Josephson array at offset charge 1/2 on the honeycomb lattice with second neighbours: moment bootstrap

On the infinite honeycomb lattice with second neighbours (short bonds to first and long bonds to second neighbours), each site has a phase θ and an integer charge n = −i∂/∂θ. A site has 3 short bonds and 6 long bonds. With ν = n − 1/2 and θ_ij = θ_i − θ_j,
H = ½ Σ ν_i² − 0.1 Σ_short cos θ_ij − 0.025 Σ_long cos θ_ij.
Bound the ground-state energy per site, e.

Bounds and proved ranges are rounded outwards (lower ends down, upper ends up). Gaps come from the rounded bounds.

A first lower bound is an uncertainty relation. Let C + iS = 0.1 Σ_short exp i(θ − θ_j) + 0.025 Σ_long exp i(θ − θ_j) around a site, so that C² + S² ≤ 0.2025. For A = ν − i(3/4)S, A†A ≥ 0 reads ν² ≥ ¾C − (9/16)S². A site's energy is at least ½ν² − ½C ≥ (9/32)C² − (1/8)C − 729/12800, so e ≥ −0.071. Using instead ν² ≥ 1/4 and C ≤ 0.45 gives −0.1.

Trial states give the upper bounds 0.0552 from a mean-field product with ⟨n⟩ = 0.50 and |⟨exp iθ⟩| = 0.61; 0.0531 from a product of clusters of 4 sites.

The bootstrap works with the moments of a large periodic lattice's ground state, which stays a ground state when averaged over the space group, complex conjugation, the global phase and (θ, ν) → (−θ, −ν). Let 1 be a neighbour of site 0 across a short bond and 2 be a neighbour across a long bond, with a prime for another such neighbour, and average over the choices. Products are Weyl-ordered. Then
e = ½⟨ν²⟩ − 0.15⟨cos(θ₀ − θ₁)⟩ − 0.075⟨cos(θ₀ − θ₂)⟩.
Minimizing this under constraints that the ground state obeys gives a lower bound. For any operators O, the matrix ⟨O†O′⟩ is positive (positivity), and ⟨[H, O]⟩ = 0 (stationarity). As no O can lower the energy, the matrix G(O, O′) = ½⟨O†[H, O′] + O′†[H, O]⟩ is positive too (stability). For example,
⟨[H, ν₀ exp i(θ₀ − θ₁)]⟩ = −0.05 − 0.1⟨cos(θ₁ − θ₁′)⟩ − 0.075⟨cos(θ₁ − θ₂)⟩ − ⟨ν₀ν₁ cos(θ₀ − θ₁)⟩ + ⟨ν₀² cos(θ₀ − θ₁)⟩ + 0.05⟨cos(2θ₀ − 2θ₁)⟩ + 0.1⟨cos(2θ₀ − θ₁ − θ₁′)⟩ + 0.075⟨cos(2θ₀ − θ₁ − θ₂)⟩ = 0
⟨[H, ν₀ exp i(θ₀ − θ₂)]⟩ = −0.0125 − 0.15⟨cos(θ₁ − θ₂)⟩ − (1/16)⟨cos(θ₂ − θ₂′)⟩ − ⟨ν₀ν₂ cos(θ₀ − θ₂)⟩ + ⟨ν₀² cos(θ₀ − θ₂)⟩ + 0.0125⟨cos(2θ₀ − 2θ₂)⟩ + 0.15⟨cos(2θ₀ − θ₁ − θ₂)⟩ + (1/16)⟨cos(2θ₀ − θ₂ − θ₂′)⟩ = 0
G(ν, ν) = 0.15⟨cos(θ₀ − θ₁)⟩ + 0.075⟨cos(θ₀ − θ₂)⟩
G(exp(iθ), exp(iθ)) = 1/2
G(ν exp(iθ), ν exp(iθ)) = 1/8 + (3/2)⟨ν²⟩ + 0.15⟨cos(θ₀ − θ₁)⟩ + 0.075⟨cos(θ₀ − θ₂)⟩
G(exp(iθ), ν exp(iθ)) = 1/4 + ⟨ν²⟩

The first rung is positivity for the operators 1, ν₀, and ν_j and exp ±iθ_0j for the 9 neighbours j of site 0. Later rungs add stationarity and stability, which grow with the moments in use, and these groups of operators (not counting any that the first rung has):
phases (10 operators): exp iθ within one step
doubles (18 operators): exp 2iθ_ij on bonds at site 0
kicks (56 operators): exp iθ_i times 1, ν_i, ν_j or exp iθ_ij on the same bonds
currents (36 operators): ν_i exp ±iθ_ij there
integers: ⟨O†N(N − 1)O′⟩ is positive for phase factors O, as N = n₀ or n₀ + n_j is a whole number
Each dual certificate is checked in interval arithmetic. Its residual is controlled by a priori bounds from ⟨ν²⟩ ≤ 0.71, which holds because e is at most the energy of n = 0.

Each row keeps the earlier constraints. Where there was a choice, the first column shows the gap that each candidate would leave, and the best was taken. Gaps to 0.0531 are relative to the best trial state's gain over the state n = 0, which is 1/8 − 0.0531 = 0.0719.
gap if added | added | moments | largest matrix | e ≥ | gap | seconds (other candidates excluded)
– | first rung | 23 | 29 | −0.0383 | 127% | 0.02
phases 127%, doubles 116%, kicks 97%, currents 97%, integers 79%, stationarity 127%, stability 127% | integers | 282 | 29 | −0.0039 | 79% | 0.07
phases 79%, doubles 64%, kicks 32%, currents 32%, stationarity 79%, stability 79% | kicks | 318 | 56 | 0.0302 | 32% | 0.2
phases 32%, doubles 32%, currents 23%, stationarity 29%, stability 32% | currents | 326 | 65 | 0.0366 | 23% | 0.2
phases 23%, doubles 23%, stationarity 23%, stability 23% | stationarity | 326 | 65 | 0.0368 | 23% | 0.2
phases 23%, doubles 22%, stability 21% | stability | 755 | 65 | 0.0380 | 21% | 2
phases 21%, doubles 21% | doubles | 994 | 83 | 0.0381 | 21% | 4
– | phases | 994 | 83 | 0.0381 | 21% | 5
The last rung has 88 stationarity equations. Its gap is 93% without integers, 25% without currents, 23% without stationarity, 22% without stability and still 21% without any one of kicks, doubles or phases.

Some optimal moments of the first and last rungs follow. They are uncertified, and quantities at an optimum use their unrounded values. Extremizing a moment on the last rung, with the energy held below the best trial state's, proves a range for it. A dash marks a first-rung moment that isn't in e, or a range that wasn't calculated.
moment | first rung | last rung | proved range
⟨ν²⟩ | 0.075 | 0.271 | 0.255 to 0.322
⟨cos(θ₀ − θ₁)⟩ | 0.34 | 0.45 | 0.31 to 0.50
⟨cos(θ₀ − θ₂)⟩ | 0.32 | 0.41 | 0.23 to 0.47
⟨ν₀ν₁⟩ | – | −0.046 | –
⟨cos(2θ₀ − 2θ₁)⟩ | – | 0.019 | –
At the last optimum, G(exp(iθ), ν exp(iθ))² ≤ G(exp(iθ), exp(iθ)) G(ν exp(iθ), ν exp(iθ)) reads 0.521² ≤ 0.500 × 0.630. In all, 0.0381 ≤ e ≤ 0.0531.

With integers, kicks, currents, stationarity and stability added, at other Josephson couplings:
factor | e ≥ | trial state's e | ⟨ν²⟩
1/4 | 0.1060 | 0.1097 | 0.250 to 0.261
1/2 | 0.0852 | 0.0926 | 0.251 to 0.278
2 | −0.074 | −0.045 | 0.28 to 0.44
4 | −0.337 | −0.288 | 0.40 to 0.62